Slowest relaxation of a stirred mixture of 4 species

N particles react by
2A ⇌ 2C, k = 3 forward, 3 back
A + B ⇌ A + D, k = 3 forward, 3 back
A + C ⇌ 2B, k = 1 forward, 1 back
A + C ⇌ C + D, k = 2 forward, 2 back
A + D ⇌ 2B, k = 2 forward, 2 back
A + D ⇌ 2C, k = 2 forward, 2 back
B + D ⇌ 2C, k = 2 forward, 2 back
at rates k·nn′/N, or k·n(n − 1)/N for like reactants. Bound the master equation's least nonzero decay rate Δ, over all compositions, as N → ∞.

All bounds are rounded outwards (lower ones down, upper ones up). The percentage width comes from the printed bounds.

Write dp/dt = −Hp/N. Detailed balance holds at A:B:C:D = 1:1:1:1, so H is similar to a sum of positive terms hᵢⱼ, one for each pair of particles. Two particles: H = [[6,0,0,0,0,0,−6,0], [0,3,0,−3,0,0,0,0], [0,0,3,0,−2,0,0,−2], [0,−3,0,7,−4,0,−4,0], [0,0,−1,−2,6,0,0,0], [0,0,0,0,0,2,−4,0], [−6,0,0,−2,0,−2,14,0], [0,0,−2,0,0,0,0,2]] on AA,AB,AC,AD,BB,BD,CC,CD; and H = 0 on any other pair. So a pair term has norm at most 18.237.

Upper bounds. The fractions obey a′ = −6a² − 3ac − 4ad + 3b² + 8c² + 2cd, b′ = −3ab + 2ac + 7ad − 6b² − 2bd + 2c², c′ = 6a² − ac + 4ad + b² + 4bd − 14c², d′ = 3ab + 2ac − 7ad + 2b² − 2bd + 4c² − 2cd. Near an equilibrium, linear observables are eigenfunctions up to an error of order 1/√N, so each nonzero eigenvalue x of the linearized dynamics is at least Δ. Among the species present, its matrix is minus the Jacobian. For absent species it is instead minus the rate matrix of one such particle in that background, which counts as lost when a reaction leaves two of them. For example, by composition A:B:C:D,
0:0:0:1 has [[7,0,0,0], [0,2,0,0], [0,0,2,0], [0,0,0,0]], x(x − 2)²(x − 7) = 0, so Δ ≤ 2.
1:1:1:1 has [[19,−6,−15,2], [−6,17,−6,−5], [−15,−6,29,−8], [2,−5,−8,11]]/4, x(8x³ − 152x² + 846x − 1367) = 0, so Δ ≤ 2.881.

Lower bounds. H² sums products of pair terms that coincide (≥ 0), share one particle (T) or are disjoint (R ≥ 0). If T + tR ≥ κH for n particles and some fixed t, averaging over the n-subsets of N particles gives T + tR(n − 3)/(N − 3) ≥ κH(N − 2)/(n − 2). For large N the left side is at most H², so Δ ≥ κ/(n − 2).

Lower bounds on Δ as n grows. Knabe's version uses only the n-particle gap ε and the pair term's norm, and the other columns are κ/(n − 2):
n | largest matrix | gap ε of H ≥ | Knabe (ε − 18.237)/(n − 2) | t = 0 | t = 1 | t = 100 | seconds
3 | 19 | 1.074 | none | fails (≈ −3.5) | fails (≈ −3.5) | fails (≈ −3.5) | 0.02
4 | 34 | 2.35 | none | fails (≈ −1.0) | 0.0223 | 1.35 | 0.03
5 | 55 | 4.004 | none | fails (≈ −0.040) | 0.604 | 1.75 | 0.03
7 | 119 | 8.525 | none | 0.312 | 1.10 | 1.965 | 0.07
10 | 285 | 15.22 | none | 0.495 | 1.39 | 1.988 | 0.3

So 1.988 ≤ Δ ≤ 2, a width of 0.60% of the upper bound. A worst state (uncertified) at n = 10, t = 100 has mean composition ≈0:10:≈0:90%, against 0:0:0:100% for the best equilibrium above.